Ising network of seven spins with a uniform cavity mode

With Pauli matrices X, Y, Z, and no cut-off on the quanta, whose energy is the unit,
H = h + a†a + gV(a + a†), g = 0.3,
h = 0.25(X₁ + X₂ + X₃ + X₄ + X₅ + X₆ + X₇) + 0.25(Z₁Z₂ + Z₁Z₆ + Z₂Z₃ + Z₂Z₇ + Z₃Z₄ + Z₃Z₇ + Z₄Z₅ + Z₅Z₆),
V = Z₁ + Z₂ + Z₃ + Z₄ + Z₅ + Z₆ + Z₇.
Enclose the lowest energy E.

Bounds are rounded outwards (lower ones down, upper ones up). Gaps come from the printed numbers.

h has the lowest level −2.219. With |A|² = A†A, dropping |a + gV|² leaves h − 0.09V² ≥ −2.907, where
V² = 7 + 2(Z₁Z₂ + Z₁Z₃ + Z₁Z₄ + Z₁Z₅ + Z₁Z₆ + Z₁Z₇ + Z₂Z₃ + Z₂Z₄ + Z₂Z₅ + Z₂Z₆ + Z₂Z₇ + Z₃Z₄ + Z₃Z₅ + Z₃Z₆ + Z₃Z₇ + Z₄Z₅ + Z₄Z₆ + Z₄Z₇ + Z₅Z₆ + Z₅Z₇ + Z₆Z₇).
The bound ignores the commutators
C = [h, V] = −0.5i(Y₁ + Y₂ + Y₃ + Y₄ + Y₅ + Y₆ + Y₇),
D = [V, C] = −X₁ − X₂ − X₃ − X₄ − X₅ − X₆ − X₇,
C†C = 1.75 + 0.5(Y₁Y₂ + Y₁Y₃ + Y₁Y₄ + Y₁Y₅ + Y₁Y₆ + Y₁Y₇ + Y₂Y₃ + Y₂Y₄ + Y₂Y₅ + Y₂Y₆ + Y₂Y₇ + Y₃Y₄ + Y₃Y₅ + Y₃Y₆ + Y₃Y₇ + Y₄Y₅ + Y₄Y₆ + Y₄Y₇ + Y₅Y₆ + Y₅Y₇ + Y₆Y₇).

Eigenstates have ⟨[H, Va]⟩ = ⟨(C − V)a − gV²⟩ = 0. Adding cg times this and its adjoint turns the square into |a + g(1 − c)V − gcC|², and leaves h − g²[(1 + c²)V² − c(1 − c)D + c²C†C]. Its lowest level, a lower bound on E for any c, is at least −2.900 at c = 0.02, −2.898 at 0.03, −2.896 at 0.05, −2.904 at 0.1 and −2.932 at 0.15 (near the best of eleven values tried, 60 ms in all). For c = 0.05 the operator is
h − 0.090225V² + 0.004275D − 0.000225C†C = −0.63196875 + 0.245725(X₁ + X₂ + X₃ + X₄ + X₅ + X₆ + X₇) − 0.0001125(Y₁Y₂ + Y₁Y₃ + Y₁Y₄ + Y₁Y₅ + Y₁Y₆ + Y₁Y₇ + Y₂Y₃ + Y₂Y₄ + Y₂Y₅ + Y₂Y₆ + Y₂Y₇ + Y₃Y₄ + Y₃Y₅ + Y₃Y₆ + Y₃Y₇ + Y₄Y₅ + Y₄Y₆ + Y₄Y₇ + Y₅Y₆ + Y₅Y₇ + Y₆Y₇) + 0.06955(Z₁Z₂ + Z₁Z₆ + Z₂Z₃ + Z₂Z₇ + Z₃Z₄ + Z₃Z₇ + Z₄Z₅ + Z₅Z₆) − 0.18045(Z₁Z₃ + Z₁Z₄ + Z₁Z₅ + Z₁Z₇ + Z₂Z₄ + Z₂Z₅ + Z₂Z₆ + Z₃Z₅ + Z₃Z₆ + Z₄Z₆ + Z₄Z₇ + Z₅Z₇ + Z₆Z₇).

The adiabatic bound works with the coordinate q = (a + a†)/2 instead. The zero-point energy of an oscillator of frequency κ gives a†a ≥ (1 − κ²)q² − (1 − κ)/2, and what is left can be minimized at each q. The lowest level of h + 0.6qV is concave in q, so it lies above its chords, and its slope is at most 4.2 in size. At q = 0, ±0.4, …, ±2.8 it is at least −2.22, −2.389, −2.938, −3.913, −5.229, −6.738, −8.329, −9.956. With κ = 0.05 the worst piece is 0.807 − 3.7725q + 0.9975q² − 0.475, at q ≈ 1.891, so E ≥ −3.235. A finer and wider grid gives −3.225 at κ = 0.05, and a coherent state at q = 1.9 gives E ≤ −2.739.

Ritz gives −2.352 with 1 quantum, −2.415 with 2, −2.531 with 4, −2.758 with 8 and −2.799007 with 16. From below, E ≥ x if every 128×128 pivot Fₙ = h + n − x − (n + 1)g²VFₙ₊₁⁻¹V is positive, where a completed square shows Fₙ ≥ n/2 for large n. With that and Ritz at 28 quanta, E is in [−2.7990177, −2.7990176] (0.5 s). Relative to the shift from h's level (≈ 0.580) the gaps are 19% (square), 17% (commutator) and 73% (adiabatic).

uncertified means | h | V² | D | C†C
lowest level at c = 0 | 0.01 | 32.42 | 4.33 | 0.80
at c = 0.05 | 0.09 | 33.32 | 4.21 | 0.84
Ritz state, with ⟨a†a⟩ ≈ 3.3 | 0.64 | 38.55 | 3.20 | 1.81

As g varies, with the lower bounds on the left:
g | square | commutator (c) | adiabatic (κ) | E | coherent state
0.075 | −2.235 | −2.231 (0.25) | −2.240 (0.96) | [−2.228, −2.227] | −2.219
0.15 | −2.284 | −2.269 (0.25) | −2.310 (0.82) | [−2.253, −2.252] | −2.219
0.225 | −2.392 | −2.359 (0.25) | −2.445 (0.55) | [−2.310, −2.309] | −2.219
0.3 | −2.907 | −2.896 (0.05) | −3.225 (0.05) | [−2.800, −2.799] | −2.739
0.45 | −8.041 | −8.040 (0.01) | −8.519 (0.05) | [−8.023, −8.022] | −8.019
0.6 | −15.699 | −15.699 (0) | −16.189 (0) | [−15.690, −15.689] | −15.685